Order of two Bloch levels at k = (0, 0, 1) in a body-centred orthorhombic lattice with space group Iba2

A particle in the infinite continuum has H = −∇² + V, with

V = 0.4 C₁ + 0.8 C₂ − C₃
C₁ = sin 2z
C₂ = cos x cos y
C₃ = sin 2x sin y cos z

The coordinates are the phases bᵢ·r of the conventional cell's reciprocal basis, so ∇² = ∂x² + 1.5∂y² + 0.5∂z², with energies in units of ħ²b₁²/2m. Reciprocal vectors G = (h, j, l) have integer entries with h + j + l even, and |G|² = h² + 1.5j² + 0.5l².

At Bloch vector k = (0, 0, 1), sector A is even under (x, y, z) → (x, −y, z + π), and odd under (−x, y, z + π). Sector B is even under (−x, y, z + π) and (x, −y, z + π). Bound their lowest levels, E_A and E_B, and Δ = E_B − E_A.

Bounds and percentage ranges are rounded outwards (lower limits down, upper ones up). Percentages and bounds on Δ come from the printed numbers.

Term by term V ≥ −(0.4×1 + 0.8×1 + 1×1) = −2.2, and subdividing the cell proves V ≥ v = −1.4.

Sector A has symmetrized waves of kinetic energy 1, 3, 3, …, of which eleven are needed.

function | kinetic energy t | mean square
f₁ = sin x | 1 | 1/2
f₂ = cos x sin y sin z | 3 | 1/8
f₃ = cos x sin y cos z | 3 | 1/8
f₄ = sin x sin 2z | 3 | 1/4
f₅ = sin 2x cos y | 5.5 | 1/4
f₆ = cos x sin y sin 3z | 7 | 1/8
f₇ = sin 2x cos y sin 2z | 7.5 | 1/8
f₈ = sin x cos 4z | 9 | 1/4
f₉ = cos 3x sin y sin z | 11 | 1/8
f₁₀ = cos 3x sin y cos z | 11 | 1/8
f₁₁ = cos 3x sin y sin 3z | 15 | 1/8

C₁f₁ = f₄
C₂f₁ = (1/2) f₅
C₃f₁ = (1/2) f₃ − (1/2) f₁₀
Vf₁ = −0.5 f₃ + 0.4 f₄ + 0.4 f₅ + 0.5 f₁₀
C₁f₄ = (1/2) f₁ − (1/2) f₈
C₂f₄ = (1/2) f₇
C₃f₄ = (1/4) f₂ + (1/4) f₆ − (1/4) f₉ − (1/4) f₁₁
Vf₄ = 0.2 f₁ − 0.25 f₂ − 0.25 f₆ + 0.4 f₇ − 0.2 f₈ + 0.25 f₉ + 0.25 f₁₁

So f₁ has energy θ = 1, and squared couplings (after normalization) w₃ = 0.5²/4 = 0.0625, w₄ = 0.4²/2 = 0.08, w₅ = 0.4²/2 = 0.08 and w₁₀ = 0.5²/4 = 0.0625. Orthogonal to f₁ and f₄, H ≥ t + v ≥ 3 − 1.4 = 1.6. So E = 0.846 is a lower bound if the Schur complement of H − E on f₁ and f₄ is nonnegative. Each other function lowers that by at most the product of its couplings over t + v − E, which leaves 1/2 × [[a, b], [b, c]], with
a = 0.154 − 0.0625/0.754 − 0.08/3.254 − 0.0625/8.754 ≥ 0.0393
c = 1.077 − 0.015625/0.754 − 0.015625/4.754 − 0.04/5.254 − 0.02/6.754 − 0.015625/8.754 − 0.015625/12.754 ≥ 1.0394
b = 0.2
As a > 0 and ac ≥ b², E_A ≥ 0.846. From above, f₁ + u f₄ has energy (1 + 0.4 u + 1.5 u²)/(1 + 0.5 u²), and u = −0.2 gives E_A ≤ 0.961.

Sector B starts at t = 1, 1.5, 3, …, of which nine are needed.

function | t | mean square
g₁ = cos x | 1 | 1/2
g₂ = cos y | 1.5 | 1/2
g₃ = sin x sin y cos z | 3 | 1/8
g₄ = cos x sin 2z | 3 | 1/4
g₅ = cos y sin 2z | 3.5 | 1/4
g₆ = cos 2x cos y | 5.5 | 1/4
g₇ = cos x cos 2y | 7 | 1/4
g₈ = sin 2x sin 2y cos z | 10.5 | 1/8
g₉ = sin 3x sin y cos z | 11 | 1/8

C₁g₁ = g₄
C₂g₁ = (1/2) g₂ + (1/2) g₆
C₃g₁ = (1/2) g₃ + (1/2) g₉
Vg₁ = 0.4 g₂ − 0.5 g₃ + 0.4 g₄ + 0.4 g₆ − 0.5 g₉
C₁g₂ = g₅
C₂g₂ = (1/2) g₁ + (1/2) g₇
C₃g₂ = (1/2) g₈
Vg₂ = 0.4 g₁ + 0.4 g₅ + 0.4 g₇ − 0.5 g₈

Here θ = 1, and w₂ = 0.4² = 0.16, w₃ = 0.5²/4 = 0.0625, w₄ = 0.4²/2 = 0.08, w₆ = 0.4²/2 = 0.08 and w₉ = 0.5²/4 = 0.0625. Keeping g₁ and g₂, with E = 0.62 below 3 − 1.4:
a = 0.38 − 0.1425/0.98 − 0.08/3.48 − 0.0625/8.98 ≥ 0.204
c = 0.88 − 0.08/1.48 − 0.08/4.98 − 0.0625/8.48 ≥ 0.802
b = 0.4
As a > 0 and ac ≥ b², E_B ≥ 0.62. From above, g₁ + u g₂ has energy (1 + 0.8 u + 1.5 u²)/(1 + u²), and u = −0.55 gives E_B ≤ 0.78.

So far −0.341 ≤ Δ ≤ −0.066, which already puts B lower. Now let P project on a sector's n functions of least kinetic energy, listed above or not. Ritz's upper bound ignores the rest. Schur's lower bound keeps the couplings to them, but lowers V to −1.4 among them. Aronszajn's lowers W = V + 1.4 ≥ 0 to WP(PWP)⁻¹PW, and also bounds the second level, which Temple's inequality needs.

sector | n | Ritz (upper) | Schur | Aronszajn | Temple | (upper − best lower)/splitting | time
A | 1 | 1.00 | 0.79 | 0.81 | 0.52 | 91% | 3 ms
A | 5 | 0.930 | 0.896 | 0.897 | 0.844 | 16% | 4 ms
A | 11 | 0.9121 | 0.9036 | 0.9038 | 0.8722 | 4.0% | 4 ms
A | 26 | 0.90493 | 0.90481 | 0.90481 | 0.90403 | 0.057% | 6 ms
A | 59 | 0.9048319 | 0.9048278 | 0.9048278 | 0.9047761 | 0.0020% | 11 ms
B | 1 | 1.00 | −0.07 | 0.04 | no bound | 457% | 4 ms
B | 6 | 0.729 | 0.677 | 0.682 | 0.525 | 22% | 4 ms
B | 14 | 0.7019 | 0.6940 | 0.6941 | 0.6292 | 3.7% | 4 ms
B | 32 | 0.69505 | 0.69489 | 0.69490 | 0.69297 | 0.071% | 6 ms
B | 71 | 0.6949155 | 0.6949122 | 0.6949123 | 0.6948305 | 0.0015% | 13 ms

Hence −0.2099196 ≤ Δ ≤ −0.2099123, and B is lower. Among all the levels at this k (uncertified), E_A is band 4 and E_B is band 3.

First-order perturbation theory gives Δ = 0, missing the splitting. Second order gives 1 − 0.1425/2 − 0.08/4.5 − 0.0625/10 ≈ 0.904722 for A, which is provably too low, by 0.050% to 0.053% of |Δ|. For B it gives 1 − 0.16/0.5 − 0.1425/2 − 0.08/4.5 − 0.0625/10 ≈ 0.584722, which is provably too low, by about 52% of |Δ|.

Against E_B ≈ 0.694912 (from a more precise calculation), at n = 14 the Ritz value, 0.701849, is 0.006937 too high and the Schur bound, 0.694019, is 0.000893 too low. The omitted part of the state has mean kinetic energy 11 and mean potential −0.3 (uncertified), where the bound assumes −1.4. Giving every omitted function the least of their kinetic energies, 9, makes the Schur bound 0.691885, which multiplies its error by 3.4. Using the floor −2.2 instead makes the Schur bound 0.693228, which multiplies its error by 1.9.